The saturation field of the Hubbard model on a chain with four-rings and three sites per cell

Spin-½ electrons move on an infinite one-dimensional lattice with sites A, B and C in each cell. Each cell's bonds, with the far end's cell offset in brackets, are of four types:
  α: A–C
  β: B–C
  γ: A–A(1)
  δ: C–C(1)
Coordination numbers are 3 for A, 1 for B, and 4 for C.

  H = −Σ_bonds t T_ij + Σ_sites (U/2) q_i²,

with T_ij = Σ_σ (c†_iσ c_jσ + h.c.) and q_i = n_i − 1. Here t = 1 and U = 8. There is n = 1 electron per site. A field adds −ω times the total Sᶻ. What is the least ω = ω_c at which the state with all spins up is a ground state?

Bounds are rounded outwards (lower ones down, upper ones up), and Lanczos's values of Δ up. Percentages come from the printed bounds.

A lower bound on ω_c. The polarized state cannot hop, and is an eigenstate of H with energy 0 per site. If one flipped spin changes H by Δ, a dilute gas of them wins for ω < −Δ. Apply −S⁻_A + 2 S⁻_C, summed over the cells R with phase exp(ikR) at k = π. Lanczos's recursion from this state has the diagonal elements 0, 8, 6200/789, ≈7.5049, ≈6.0714 and squared couplings 13.2, 789/55, ≈11.131, ≈11.706. Numbers marked ≈ are rounded from exact fractions, which the later steps use. Two vectors give Δ = 4 − √(16 + 13.2) ≤ −1.4037, and further ones −1.6267, −1.6632 and −1.6717.
A larger basis has every configuration, up to translation, that H reaches in a few steps from a flip within one site. With 151 of them, the lowest Δ is about −0.718 at k = 0, −0.779 at π/6, −0.953 at π/3, −1.197 at π/2, −1.441 at 2π/3, −1.617 at 5π/6 and −1.681 at π. At k = π the proved bounds are:
steps | configurations | ω_c is at least
1 | 11 | 1.4307
2 | 25 | 1.6488
3 | 43 | 1.6774
4 | 61 | 1.6805
6 | 97 | 1.6808
Going on to 205 configurations adds nothing at this precision.
The flip can also fall apart. A hole at k = π changes H by at most 0.8300, and a distant down electron at k = 0 by at most 0.8300, which together prove nothing.

An upper bound. Spread the terms of one cell of H − ωSᶻ over equivalent places in a cluster operator h, or in several (I, II, …). The whole is then a positive sum of symmetric copies of these, so if all spins up is lowest in each, it is an exact ground state. The table has the least ω for which this was proved, with each type of term's total shared equally and with the shares optimized. In equal sharing, each of several clusters counts once for every symmetric copy that it has per cell. Sites are named by position, so B1 is site B of cell 1.
row | sites | bonds | equal weights | optimized | excess over 1.6808 | seconds
(a) | A0 C0; B0 C0; A0 A1; C0 C1 | 1α; 1β; 1γ; 1δ | 4.945 | 3.406 | 103% | 0.1
(b) | A0 B0 C0; A0 C0 A1; A0 C0 C1 | 1α 1β; 1α 1γ; 1α 1δ | 4.303 | 2.684 | 60% | 0.2
(c) | A0 B0 C0; B0 C0 C1; A0 A1 A2 | 1α 1β; 1β 1δ; 2γ | 6.006 | 3.128 | 86% | 0.3
(d) | A0 C0 A1 C1; A0 B0 C0 A1 | 2α 1γ 1δ; 1α 1β 1γ | 5.329 | 2.519 | 50% | 0.2
(e) | A0 B0 C0 C1; A0 A1 C1 A2 | 1α 1β 1δ; 1α 2γ | 4.022 | 2.511 | 49% | 0.3
(f) | A0 B0 C0 A1 C1 | 2α 1β 1γ 1δ | 2.476 | 2.421 | 44% | 0.3
(g) | A0 B0 C0 A1 B1 C1 | 2α 2β 1γ 1δ | 2.404 | 2.404 | 43% | 0.4
(h) | A0 C0 A1 B1 C1 C2 | 2α 1β 1γ 2δ | 2.815 | 2.134 | 27% | 0.8
(i) | A0 C0 A1 B1 C1 A2 C2 | 3α 1β 2γ 2δ | 2.633 | 1.915 | 14% | 2

Row (a), with sites numbered from 1 as listed, has bonds α 12 in I, β 12 in II, γ 12 in III and δ 12 in IV. At ω = 3.41, take
  h on I = −T_12 + 1.612 q_1² + 1.06 q_2² − 1.137 Sᶻ_1 − 1.01 Sᶻ_2.
  h on II = −T_12 + 4 q_1² − 0.014 q_2² − 3.41 Sᶻ_1 − 0.379 Sᶻ_2.
  h on III = −T_12 + 2.388(q_1² + q_2²)/2 − 2.273(Sᶻ_1 + Sᶻ_2)/2.
  h on IV = −T_12 + 2.954(q_1² + q_2²)/2 − 2.021(Sᶻ_1 + Sᶻ_2)/2.
All spins up has −1.0735, −1.8945, −1.1365 and −1.0105. With Sᶻ lower by ½, 1, 3/2, … the lowest levels exceed that by about 0.83, 0.001, 1.92, 2.15 on I; 0.0002, 0.001, 3.23, 3.79 on II; 0.76, 0.001, 1.90, 2.27 on III; 0.98, 0.001, 1.99, 2.02 on IV. So ω_c ≤ 3.41. The table's 3.406 has a separate certificate, not shown, with less rounded coefficients.

Row (b) has bonds α 13, β 23 in I, α 12, γ 13 in II and α 12, δ 23 in III. At ω = 2.69, take
  h on I = −T_23 + 4 q_2² − 0.022 q_3² − 0.001 Sᶻ_1 − 2.69 Sᶻ_2 − 0.419 Sᶻ_3.
  h on II = −0.555 T_12 − T_13 + 3.187 q_1² + 0.95 q_3² − 0.069 q_2² − 1.409 Sᶻ_1 − 0.865 Sᶻ_3 − 0.334 Sᶻ_2.
  h on III = −0.445 T_12 − T_23 − 0.137 q_1² + 2.919 q_2² + 1.172 q_3² − 0.415 Sᶻ_1 − 1.094 Sᶻ_2 − 0.843 Sᶻ_3.
All spins up has −1.555, −1.304 and −1.176. The levels exceed that by about 0.0004, 0.0009, 0.001, 0.002, 2.57, 3.11 on I; 0.0007, 0.002, 0.23, 0.43, 2.20, 2.61 on II; 0.0007, 0.002, 0.12, 0.45, 1.91, 2.35 on III. So ω_c ≤ 2.69. The table's 2.684 has a separate certificate.

Row (f) has bonds α 13 45, β 23, γ 14, δ 35. At ω = 2.43, take
  h = −1.091 T_13 + 0.091 T_45 − T_23 − T_14 − T_35 + 4.179 q_1² − 0.179 q_4² + 4 q_2² + 3.902 q_3² + 0.098 q_5² − 1.632 Sᶻ_1 − 0.798 Sᶻ_4 − 2.43 Sᶻ_2 − 1.598 Sᶻ_3 − 0.832 Sᶻ_5.
All spins up has −3.645. The levels exceed that by about 0.003, 0.005, 0.007, 0.13, 1.20, 1.95, 3.48, 4.33, 6.45, 7.29. So ω_c ≤ 2.43. The table's 2.421 has a separate certificate.

Row (h) has bonds α 12 35, β 45, γ 13, δ 25 56. At ω = 2.14, take
  h = −0.229 T_12 − 0.771 T_35 − T_45 − T_13 − 0.547 T_25 − 0.453 T_56 + 1.305 q_1² + 2.695 q_3² + 4 q_4² + 0.738 q_2² + 3.342 q_5² − 0.08 q_6² − 0.949 Sᶻ_1 − 1.191 Sᶻ_3 − 2.14 Sᶻ_4 − 0.475 Sᶻ_2 − 1.375 Sᶻ_5 − 0.29 Sᶻ_6.
All spins up has −3.21. The levels exceed that by about 0.002, 0.003, 0.04, 0.19, 0.44, 0.60, 1.54, 1.83, 3.59, 3.87, 6.08, 6.42. So ω_c ≤ 2.14. The table's 2.134 has a separate certificate.

Row (i) is best, and equal weights reach only 2.404. Result: 1.6808 ≤ ω_c ≤ 1.915. So no larger complex can lie more than 0.2342 per flip below the best of the trial states. The upper bound comes from row (i), by a separate certificate that is not shown.